Casimir bounds for a Heisenberg magnet in a field on a graph of six sites and nine bonds

Site i has spin sᵢ and spin vector Sᵢ (ħ = 1). Enclose the lowest eigenvalue E₀ of
  H = 2S₁·S₂ + 2S₁·S₃ + 2S₂·S₄ + S₂·S₅ + S₂·S₆ + 2S₃·S₄ + S₃·S₅ + S₃·S₆ + 2S₅·S₆ − 3Σᵢ Sᵢᶻ, with all spins 1/2

Bounds are rounded outwards (lower ones down, upper ones up). Percentages come from the rounded numbers as printed.

Giving each term its own lowest eigenvalue, E₀ ≥ −39/2. Larger blocks can do better, and the addition of angular momenta solves some of them.

If the spins of two groups of sites add up to p ≥ q, the scalar product of their spin vectors is at least −q(p + 1). Two groups of sites whose spins add up to p and q have, at total spin S, a scalar product of at least [S(S+1) − p(p+1) − q(q+1)]/2. When a block's field μ equals one of its allowed values of S, S(S+1)/2 − μS is least there. Allowing single bonds to take shares of the field, write H as the sum of the left sides in
  −S₄ᶻ ≥ −1/2
  −S₆ᶻ ≥ −1/2
  S₁·S₂ ≥ −(1/2)·(3/2) = −3/4
  S₁·S₂ − (S₁ + S₂)ᶻ ≥ (2 − 2·(3/4))/2 − 1 = −3/4
  2[S₁·S₃ − (S₁ + S₃)ᶻ] ≥ 2[(2 − 2·(3/4))/2 − 1] = −3/2
  2[S₂·S₄ − (S₂ + S₄)ᶻ] ≥ −3/2
  S₂·S₅ ≥ −3/4
  S₂·S₆ ≥ −3/4
  2S₃·S₄ ≥ −2·(1/2)·(3/2) = −3/2
  S₃·S₅ − (S₃ + S₅)ᶻ ≥ −3/4
  S₃·S₆ ≥ −3/4
  2[S₅·S₆ − (S₅ + S₆)ᶻ] ≥ −3/2
The shared terms add up: −1 − 2 = −3 for S₄ᶻ, S₆ᶻ, S₁ᶻ, S₂ᶻ, S₅ᶻ; 1 + 1 = 2 for S₁·S₂; −2 − 1 = −3 for S₃ᶻ. So E₀ ≥ −23/2 = −11.5.

Allowing stars (a site with some of its neighbours), write H as the sum of the left sides in
  (4/3)[S₁·S₂ − (S₁ + S₂)ᶻ] ≥ (4/3)[(2 − 2·(3/4))/2 − 1] = −1
  (2/3)[S₁·S₃ − (S₁ + S₃)ᶻ] ≥ (2/3)[(2 − 2·(3/4))/2 − 1] = −1/2
  (2/3)[S₂·S₄ − (S₂ + S₄)ᶻ] ≥ −1/2
  (4/3)[S₃·S₄ − (S₃ + S₄)ᶻ] ≥ −1
  2[S₅·S₆ − (S₅ + S₆)ᶻ] ≥ −3/2
  (1/3)[S₂·(S₄ + S₅) − (3/2)(S₂ + S₄ + S₅)ᶻ] ≥ (1/3)[(15/4 − 3/4 − 2)/2 − 9/4] = −7/12
  (1/3)[S₂·(S₄ + S₆) − (3/2)(S₂ + S₄ + S₆)ᶻ] ≥ −7/12
  (2/3)S₂·(S₁ + S₄ + S₅ + S₆) ≥ −(2/3)·(1/2)·3 = −1
  (1/3)[S₃·(S₁ + S₅) − (3/2)(S₁ + S₃ + S₅)ᶻ] ≥ −7/12
  (1/3)[S₃·(S₁ + S₆) − (3/2)(S₁ + S₃ + S₆)ᶻ] ≥ −7/12
  (2/3)S₃·(S₁ + S₄ + S₅ + S₆) ≥ −1
Here 4/3 + 2/3 = 2 for S₁·S₂, S₃·S₄; −4/3 − 2/3 − (1/3)·(3/2) − (1/3)·(3/2) = −3 for S₁ᶻ, S₂ᶻ; 2/3 + 1/3 + 1/3 + 2/3 = 2 for S₁·S₃, S₂·S₄; −2/3 − 4/3 − (1/3)·(3/2) − (1/3)·(3/2) = −3 for S₃ᶻ, S₄ᶻ; −2 − (1/3)·(3/2) − (1/3)·(3/2) = −3 for S₅ᶻ, S₆ᶻ; 1/3 + 2/3 = 1 for S₂·S₅, S₂·S₆, S₃·S₅, S₃·S₆. So E₀ ≥ −53/6 ≥ −8.8334.

Over all pairs of a group with total spin S, Σ Sᵢ·Sⱼ = [S(S+1) − Σ sᵢ(sᵢ+1)]/2. Allowing fully connected groups, write H as the sum of the left sides in
  S₂·(S₁ + S₄) ≥ −(1/2)·2 = −1
  S₂·(S₁ + S₄) − (3/2)(S₁ + S₂ + S₄)ᶻ ≥ (15/4 − 3/4 − 2)/2 − 9/4 = −7/4
  S₃·(S₁ + S₄) ≥ −1
  S₃·(S₁ + S₄) − (3/2)(S₁ + S₃ + S₄)ᶻ ≥ −7/4
  S₂·S₅ + S₂·S₆ + S₅·S₆ − (3/2)(S₂ + S₅ + S₆)ᶻ ≥ (15/4 − 3·(3/4))/2 − 9/4 = −3/2
  S₃·S₅ + S₃·S₆ + S₅·S₆ − (3/2)(S₃ + S₅ + S₆)ᶻ ≥ −3/2
Here 1 + 1 = 2 for S₁·S₂, S₂·S₄, S₁·S₃, S₃·S₄, S₅·S₆; −1·(3/2) − 1·(3/2) = −3 for S₂ᶻ, S₁ᶻ, S₄ᶻ, S₃ᶻ, S₅ᶻ, S₆ᶻ. So E₀ ≥ −17/2 = −8.5.

Allowing bipartite blocks (two groups with every bond between them), write H as the sum of the left sides in
  (3/2)[S₅·S₆ − (S₅ + S₆)ᶻ] ≥ (3/2)[(2 − 2·(3/4))/2 − 1] = −9/8
  (1/8)[S₂·(S₁ + S₄) − (3/2)(S₁ + S₂ + S₄)ᶻ] ≥ (1/8)[(15/4 − 3/4 − 2)/2 − 9/4] = −7/32
  (1/8)[S₃·(S₁ + S₄) − (3/2)(S₁ + S₃ + S₄)ᶻ] ≥ −7/32
  (1/8)[S₂·S₅ + S₂·S₆ + S₅·S₆] ≥ (1/8)(3/4 − 3·(3/4))/2 = −3/32
  (1/8)[S₂·S₅ + S₂·S₆ + S₅·S₆ − (3/2)(S₂ + S₅ + S₆)ᶻ] ≥ (1/8)[(15/4 − 3·(3/4))/2 − 9/4] = −3/16
  (1/8)[S₃·S₅ + S₃·S₆ + S₅·S₆] ≥ −3/32
  (1/8)[S₃·S₅ + S₃·S₆ + S₅·S₆ − (3/2)(S₃ + S₅ + S₆)ᶻ] ≥ −3/16
  (3/8)[(S₁ + S₄)·(S₂ + S₃) − (S₁ + S₂ + S₃ + S₄)ᶻ] ≥ (3/8)[(2 − 2·2)/2 − 1] = −3/4
  (3/4)[(S₂ + S₃)·(S₁ + S₄ + S₅) − (3/2)(S₁ + S₂ + S₃ + S₄ + S₅)ᶻ] ≥ (3/4)[(15/4 − 2 − 15/4)/2 − 9/4] = −39/16
  (3/4)[(S₂ + S₃)·(S₁ + S₄ + S₆) − (3/2)(S₁ + S₂ + S₃ + S₄ + S₆)ᶻ] ≥ −39/16
Here 3/2 + 1/8 + 1/8 + 1/8 + 1/8 = 2 for S₅·S₆; −3/2 − (1/8)·(3/2) − (1/8)·(3/2) − (3/4)·(3/2) = −3 for S₅ᶻ, S₆ᶻ; 1/8 + 3/8 + 3/4 + 3/4 = 2 for S₁·S₂, S₂·S₄, S₁·S₃, S₃·S₄; −(1/8)·(3/2) − (1/8)·(3/2) − 3/8 − (3/4)·(3/2) − (3/4)·(3/2) = −3 for S₂ᶻ, S₁ᶻ, S₄ᶻ, S₃ᶻ; 1/8 + 1/8 + 3/4 = 1 for S₂·S₅, S₂·S₆, S₃·S₅, S₃·S₆. So E₀ ≥ −31/4 = −7.75.

For an upper bound, take the state with
  S₁ + S₄ + S₅ (spin 3/2) and S₂ + S₃ (spin 1) coupled to spin 3/2 up, with scalar product −1 and ⟨S₁ᶻ⟩ = ⟨S₄ᶻ⟩ = ⟨S₅ᶻ⟩ = 11/30, ⟨S₂ᶻ⟩ = ⟨S₃ᶻ⟩ = 1/5
  S₆ᶻ = 1/2
In a group of sites at its largest spin p, Sᵢ acts as sᵢ/p times the group's spin, and an inner bond gives sᵢsⱼ. The moments follow from a rule: if spins p and q are coupled to total spin S with Sᶻ = S, the first has the mean z component [S(S+1) + p(p+1) − q(q+1)]/(2S + 2). A bond between separate factors of the state gives ⟨Sᵢᶻ⟩⟨Sⱼᶻ⟩. This gives ⟨H⟩ = 2·(−1/6) + 2·(−1/6) + 2·(−1/6) − 1/6 + (1/5)·(1/2) + 2·(−1/6) − 1/6 + (1/5)·(1/2) + 2·(11/30)·(1/2) − 3·2 = −71/10 = −7.1.

Hence −7.75 ≤ E₀ ≤ −7.1, a gap of 9.2% of the trial energy's depth below the spectrum's mean (at 0). Numerically (uncertified) E₀ ≈ −7.2321, so the lower bound has 80% of the slack.